Quenched free energy of a disordered Blume–Capel chain

An infinite chain has spins σ = 0, ±1. A step adds a spin, with weight x^(1 + σσ′) for its bond, times u if it is ±1 or v if it is 0. Steps are independently of type A with (u, v) = (1, 2) or B with (u, v) = (2, 1), equally likely, and x = 2 throughout. Bound γ = lim ⟨ln Z⟩/N = −βf per step.

Bounds are rounded outwards (lower ones down, upper ones up), as are the least and greatest ratios below. Gaps come from the printed numbers.

The state is the last spin, ±1 or 0. From the old state (row) to the new (column), the transfer matrices are A = [5 4; 4 4] and B = [10 2; 8 2].

By Jensen, averaging Z itself bounds γ from above: (1/2)A + (1/2)B = [15 6; 12 6]/2 has the characteristic polynomial 2λ² − 21λ + 9 and top eigenvalue (21 + 3√41)/4 ≈ 10.0523, so γ ≤ 2.3079. Multiplying each type's matrix by some c > 0 only adds ⟨ln c⟩ to γ, but can improve this annealed bound (Morita). Annealing shifts the types' frequencies to 0.422 and 0.578, and c = (4, 3) counters that. It gives [25 11; 20 11], with eigenvalue 18 + √269 ≈ 34.4012, and subtracting (1/2) ln 4 + (1/2) ln 3 leaves γ ≤ 2.2957. Such weights on runs of 2, 3 and 4 steps give 2.2955541, 2.2955541 and 2.2955541. From below, ln Z is convex in the entries' logarithms, so each entry may be replaced by its geometric mean: [7.07107 2.82843; 5.65685 2.82843] has eigenvalue 9.4774, and γ ≥ 2.2489.

End the product of matrices with the column e = (4, 3), which doesn't change γ. A step M after the k steps W multiplies Z by a weighted mean of the ratios of WMe's components to We's, whatever came earlier. So the mean logarithms of the least and greatest ratio bound γ.
k = 0: Ae = (32, 28): 8 to 28/3; Be = (46, 38): 23/2 to 38/3. So (1/2) ln 8 + (1/2) ln(23/2) ≤ γ ≤ (1/2) ln(28/3) + (1/2) ln(38/3), or 2.260 ≤ γ ≤ 2.387.
k = 1: AAe = (272, 240): 17/2 to 60/7; ABe = (382, 336): 191/16 to 12; BAe = (376, 312): 188/23 to 156/19; BBe = (536, 444): 268/23 to 222/19. So (1/4) ln(17/2) + (1/4) ln(191/16) + (1/4) ln(188/23) + (1/4) ln(268/23) ≤ γ ≤ (1/4) ln(60/7) + (1/4) ln 12 + (1/4) ln(156/19) + (1/4) ln(222/19), or 2.2940 ≤ γ ≤ 2.2993.
k = 2: AAAe = (2320, 2048): 145/17 to 128/15; AABe = (3254, 2872): 11.963 to 359/30; ABAe = (3128, 2752): 8.188 to 172/21; ABBe = (4456, 3920): 11.664 to 35/3; BAAe = (3200, 2656): 400/47 to 332/39; BABe = (4492, 3728): 1123/94 to 466/39; BBAe = (4384, 3632): 548/67 to 908/111; BBBe = (6248, 5176): 781/67 to 11.658. The unrounded ratios give 2.29548 ≤ γ ≤ 2.29572.
k = 3: AAAAe = (19792, 17472): 8.531 to 273/32; AAABe = (27758, 24504): 11.964 to 11.965; AABAe = (26648, 23520): 8.189 to 8.190; AABBe = (37960, 33504): 11.665 to 11.666; ABAAe = (26624, 23424): 8.511 to 366/43; ABABe = (37372, 32880): 11.947 to 11.948; ABBAe = (36448, 32064): 8.179 to 8.180; ABBBe = (51944, 45696): 11.657 to 408/35; BAAAe = (27296, 22656): 853/100 to 708/83; BAABe = (38284, 31776): 11.963 to 993/83; BABAe = (36784, 30528): 8.188 to 8.189; BABBe = (52400, 43488): 11.665 to 11.666; BBAAe = (37312, 30912): 8.510 to 8.512; BBABe = (52376, 43392): 11.947 to 11.948; BBBAe = (51104, 42336): 8.179 to 8.180; BBBBe = (72832, 60336): 11.656 to 11.657. The unrounded ratios give 2.2955513 ≤ γ ≤ 2.2955608.

Gaps are relative to the plain annealed bound's excess over the last row's midpoint, 0.0123.
k | sequences | γ ≥ | γ ≤ | gap | time
3 | 16 | 2.2955513 | 2.2955608 | 0.077% | <0.01 s
4 | 32 | 2.29555394 | 2.29555435 | 0.0033% | <0.01 s
5 | 64 | 2.295554058 | 2.295554076 | 0.00015% | <0.01 s

The periodic chain AB = [82 18; 72 16] grows at 2.2916 per step, below γ. Long pure stretches, with eigenvalues (9 + √65)/2 and 6 + 4√2, give 2.2998, above γ.